Casimir bounds for V₅ as an edge-capped square

Sites 1, 3, 4 are V⁴⁺ (s = 1/2); sites 2, 5 are V³⁺ (s = 1). H = Σ J Sᵢ·Sⱼ over 6 bonds (model values, cm⁻¹):
J = 60 on 1–2, 2–3
J = 40 on 1–4, 1–5, 3–4
J = 10 on 2–5
Bound E₀, the lowest of its 72 energies, by splitting H into solvable pieces.

Bounds are rounded outwards (lower ones down, upper ones up). Gaps, the slack and its shares come from the printed numbers.

If H is a sum of pieces, E₀ is at least the sum of their lowest eigenvalues. S(A) sums the spins on the sites A, so S(A)² = Σ s(s+1) + 2Σ Sᵢ·Sⱼ. Two such spins of sizes a and b, coupled to c (written a ⊗ b → c), have S(A)·S(B) = [c(c+1) − a(a+1) − b(b+1)]/2.

Minimizing each bond, E₀ ≥ −2×60×(1/2)×(1 + 1) − 2×40×(1/2)×(1/2 + 1) − 40×(1/2)×(1 + 1) − 10×1×(1 + 1) = −240. That would need S₁·S(2,4,5) = −2×1 − 0.75 = −2.75, below its minimum −1.75.

A star is a site with some of its neighbours. A linear program shares the couplings among stars:
  40 S₁·S(2,4,5) ≥ −40×(1/2)×(5/2 + 1) = −70
  10 S₂·S(1,3,5) ≥ −10×1×(2 + 1) = −30
  10 S₂·S(1,3) ≥ −10×1×(1 + 1) = −20
  40 S₃·S(2,4) ≥ −40×(1/2)×(3/2 + 1) = −50
Pairs in several pieces get their full J: 40 + 2×10 = 60 on 1–2, 2–3. So E₀ ≥ −70 − 30 − 20 − 50 = −170. No weights do better: ⟨Sᵢ·Sⱼ⟩ = −1 on 1–2, 2–3, 2–5; −0.25 on 1–4, 3–4; −0.5 on 1–5 obeys all such inequalities at this energy. But it makes S(1,2,5)² = 4.75 + 2×(−2×1 − 0.5) = −0.25, below its minimum 0.75.

Adding triangles:
  30 S₁·S(2,4,5) ≥ −30×(1/2)×(5/2 + 1) = −52.5
  10 S₁·S(2,4) ≥ −10×(1/2)×(3/2 + 1) = −12.5
  5 S(1,2,5)² ≥ 5×(1/2)×(3/2) = 3.75
  10 S₂·S(1,3) ≥ −10×1×(1 + 1) = −20
  40 S₃·S(2,4) ≥ −40×(1/2)×(3/2 + 1) = −50
  10 S₂·S₃ ≥ −10×(1/2)×(1 + 1) = −10
Pairs in several pieces get their full J: 30 + 3×10 = 60 on 1–2; 30 + 10 = 40 on 1–4, 1–5; 40 + 2×10 = 60 on 2–3. Subtract the squares' s(s+1) terms, 5×0.75 + 10×2 = 23.75. So E₀ ≥ −52.5 − 12.5 + 3.75 − 20 − 50 − 10 − 23.75 = −165. Bicliques such as S(1,3)·S(2,4) gain nothing.

S(A)², S(B)² and S(A)·S(B) commute, so mixed pieces are solvable too, bonded or not:
  40 S₁·S(2,4,5) + 4 S(2,4,5)² is least at 1/2 ⊗ 5/2 → 2: 40×(−1.75) + 4×8.75 = −35
  40 S₃·S(2,4) ≥ −40×(1/2)×(3/2 + 1) = −50
  −8 S₄·S(2,5) + S(2,5)² is least at 1/2 ⊗ 2 → 5/2: −8×1 + 6 = −2
  20 S₁·S₂ ≥ −20×(1/2)×(1 + 1) = −20
  20 S₂·S₃ ≥ −20×(1/2)×(1 + 1) = −20
Pairs in several pieces get their full J: 40 + 20 = 60 on 1–2, 2–3; 8 − 8 = 0 on 2–4, 4–5; 8 + 2 = 10 on 2–5. Subtract the squares' s(s+1) terms, 4×0.75 + 10×2 = 23. So E₀ ≥ −35 − 50 − 2 − 20 − 20 − 23 = −150.

Any state's mean energy bounds E₀ from above. A collinear state with 2, 4, 5 down frustrates 2–5 and gives −2×30 − 20 − 2×10 + 10 = −90. In a coupled state Sᵢ acts as gᵢS(A) (projection theorem), with g = 1 at first. Joining A to B adds the energy K times the product S(A)·S(B), where K = Σ J gᵢgⱼ over the bonds between them:
  Align S(2,4) to 3/2: g = 1/3 for s = 1/2 and 2/3 for s = 1.
  S(2,4) with S₃, 3/2 ⊗ 1/2 → 1: product (2 − 3.75 − 0.75)/2 = −1.25, K = 60×(2/3) + 40×(1/3) = 160/3, energy −200/3; g scales by (3.75 − 1.25)/2 = 5/4 and −1/4.
  S(2,3,4) with S₅, 1 ⊗ 1 → 2: product (6 − 2 − 2)/2 = 1, K = 10×(5/6) = 25/3, energy 25/3; g scales by 1/2 and 1/2.
  S₁ with S(2,3,4,5), 1/2 ⊗ 2 → 3/2: product (3.75 − 0.75 − 6)/2 = −1.5, K = 60×(5/12) + 40×(5/24) + 40×(1/2) = 160/3, energy −80.
So E₀ ≤ −200/3 + 25/3 − 80 = −415/3, with S = 3/2.

method | certified E₀ | relative gap to −142.39
6 bonds | ≥ −240.00 | 69%
+ 11 stars | ≥ −170.00 | 19%
+ 1 triangle | ≥ −165.00 | 16%
+ 1 biclique | ≥ −165.00 | 16%
5 pieces as above | ≥ −150.00 | 5.3%
SDP, ⟨O†O⟩ ≥ 0 for O linear in the spins (10 moments, <0.1 s) | ≥ −235.96 | 66%
SDP, O quadratic (38 moments, <0.1 s) | ≥ −142.60 | 0.15%
collinear | ≤ −90.00 | 37%
coupled | ≤ −138.33 | 2.9%
diagonalization (blocks ≤ 7, <0.1 s) | −142.40 to −142.39 | 0

Uncertified ⟨Sᵢ·Sⱼ⟩ in the ground state (coupled state in brackets): −0.797 (−0.625) on 1–2, −0.323 (−0.313) on 1–4, −0.536 (−0.750) on 1–5, −0.911 (−0.833) on 2–3, 0.726 (0.833) on 2–5, −0.321 (−0.417) on 3–4. The last split's slack, −142.39 + 150 = 7.61, divides among its pieces by how far their means in that state (from unrounded correlations) exceed their minima:
piece | mean | minimum | share
20 S₁·S₂ | −15.94 | −20 | 53%
20 S₂·S₃ | −18.2 | −20 | 24%
40 S₁·S(2,4,5) + 4 S(2,4,5)² | −34.03 | −35 | 13%
40 S₃·S(2,4) | −49.27 | −50 | 10%
−8 S₄·S(2,5) + S(2,5)² | −1.951 | −2 | 1%
Rounding makes the shares total 101%.

Diagonalization finds S = 3/2 for the ground state. It puts other total spins, led by 1/2, above −135.50, so at least 6.89 cm⁻¹ higher.